Enclosing the natural occupation numbers of GeAs⁻

GeAs⁻ has a bond of 2.18 Å, with z pointing from Ge to As. Ĥ is the Coulomb Hamiltonian of 10 electrons (56 more are frozen) in 8 orbitals: 13σ² 14σ² 15σ² 7π⁴ of Hartree–Fock (RHF) in aug-cc-pVDZ, and the 3 virtual combinations closest to the STO-3G space. Its rounded integrals define a finite-basis problem, not the continuum one. Energies are in mEh, with totals counted from E(RHF) = −4309.548 Eh. The Fock levels are 13σ −569 (66% on As), 14σ −325 (59% on Ge), 15σ −123 (53% on Ge), 7π −96 (65% on As), 8π 319 (65% on Ge) and 16σ 567 (54% on Ge). Percentages are uncertified weights of orbitals on atoms and, below, of vectors in excitations i → a of the RHF determinant (only the largest are listed).

ψ is the lowest of 328 ¹A₁ states (in C₂v), and n₁ ≥ … ≥ n₈ are the eigenvalues of its spin-summed one-electron density matrix. Given sharp floors L under its energy and β under the next level, bound them from the energies E and occupations of trial states φ: configuration interaction truncated by excitation rank. Bounds are rounded outwards. Widths are taken from the printed bounds; other table entries, intermediate steps and diagnostics use unrounded values.

As an exception, sums of occupations come from their rounded bounds. The margin (±) from Weyl's inequality is rounded up.

The second ¹A₁ level (93% 7π → 8π), rounded down, is β = 125. A verified Cholesky factorization of Ĥ − β plus a rank-one term proves that only ψ lies below it (this step needs the whole matrix, and is not timed below). A converged Temple bound gives L ≈ −67.342. By Eckart, the angle between φ and ψ has sin²θ ≤ (E − L)/(β − L). Half of any orbital's occupation is a probability, sin²α, and no measurement separates two states by more than their angle, so α moves by at most θ. By min–max this holds for each n_k.

CISDT lies 3.6328 above L, so θ ≤ arcsin √(3.6328/192.342) ≈ 0.1379. Its n₆ = 0.0564 has α = 0.1688, so ψ's lies between 2 sin²(0.1688 − θ) and 2 sin²(0.1688 + θ), in [0.001, 0.183]. Its n₅ = 1.9522 has α = 1.4156, so ψ's lies between 2 sin²(1.4156 − θ) and 2 sin²(1.4156 + θ), in [1.833, 2]. Weyl's inequality with the trace distance gives only n₆ = 0.0564 ± 0.275, which does not even prove it positive. The last column divides by the uncertified true n₆ = 0.0660.
φ | dimension | ms to find φ | E − L | θ ≤ | true θ (uncertified) | n₅ of φ | of ψ | n₆ of φ | of ψ | width/n₆
RHF | 1 | <0.1 | 67.3 | 0.634 | 0.29 | 2 | [1.299, 2] | 0 | [0, 0.701] | 11
CISD | 44 | 1 | 5.50 | 0.170 | 0.066 | 1.9560 | [1.803, 2] | 0.0512 | [0, 0.211] | 3.2
CISDT | 127 | 3 | 3.63 | 0.138 | 0.054 | 1.9522 | [1.833, 2] | 0.0564 | [0.001, 0.183] | 2.8
CISDTQ | 251 | 7 | 0.302 | 0.0397 | 0.013 | 1.9445 | [1.915, 1.968] | 0.0646 | [0.039, 0.096] | 0.86
CISDTQ5 | 309 | 12 | 0.0265 | 0.0118 | 0.0036 | 1.9433 | [1.935, 1.951] | 0.0659 | [0.057, 0.075] | 0.27

With CISDTQ5's θ ≤ 0.0118:
occupation | φ's natural orbital | in φ | α | in ψ
n₁ | 82% 13σ | 1.9964 | 1.5286 | [1.9941, 1.9982]
n₂ | 89% 14σ | 1.9819 | 1.4755 | [1.9771, 1.9861]
n₃ | 93% 15σ | 1.9745 | 1.4576 | [1.968, 1.980]
n₄, n₅ | 100% 7π | 1.9433 | 1.4017 | [1.935, 1.951]
n₆, n₇ | 100% 8π | 0.0659 | 0.1825 | [0.057, 0.075]
n₈ | 100% 16σ | 0.0287 | 0.1202 | [0.023, 0.035]

The weak occupations, from n₆ on, add up to [0.137, 0.185], while 10 less the others gives [0.133, 0.191]. Between 0.02 and 1.98, a common rule for choosing active orbitals, lie n₄ to n₈, and n₂ and n₃ remain undecided. Lowering L by 0.1 would widen n₆ to [0.048, 0.086], by 1 to [0.023, 0.128] and by 10 to [0, 0.314].

Varying Ge–As, with new orbitals, CISDTQ5 gives:
Ge–As | E − L | β − L | θ ≤ | n₅ of φ | of ψ | n₆ of φ | of ψ
1.90 Å | 0.0127 | 243 | 0.00724 | 1.9584 (7π) | [1.9541, 1.9625] | 0.0501 (8π) | [0.0457, 0.0548]
2.18 Å | 0.0265 | 192 | 0.0118 | 1.9433 (7π) | [1.935, 1.951] | 0.0659 (8π) | [0.057, 0.075]
2.60 Å | 0.0535 | 137 | 0.0198 | 1.9142 (7π) | [1.897, 1.930] | 0.0959 (8π) | [0.079, 0.114]
2.90 Å | 0.0721 | 108 | 0.0258 | 1.8895 (7π) | [1.864, 1.912] | 0.1211 (8π) | [0.097, 0.147]
3.50 Å | 0.0404 | 52 | 0.0281 | 1.8123 (15σ) | [1.778, 1.844] | 0.1944 (16σ) | [0.162, 0.229]

So n₆ rises at each step up to 2.60 Å.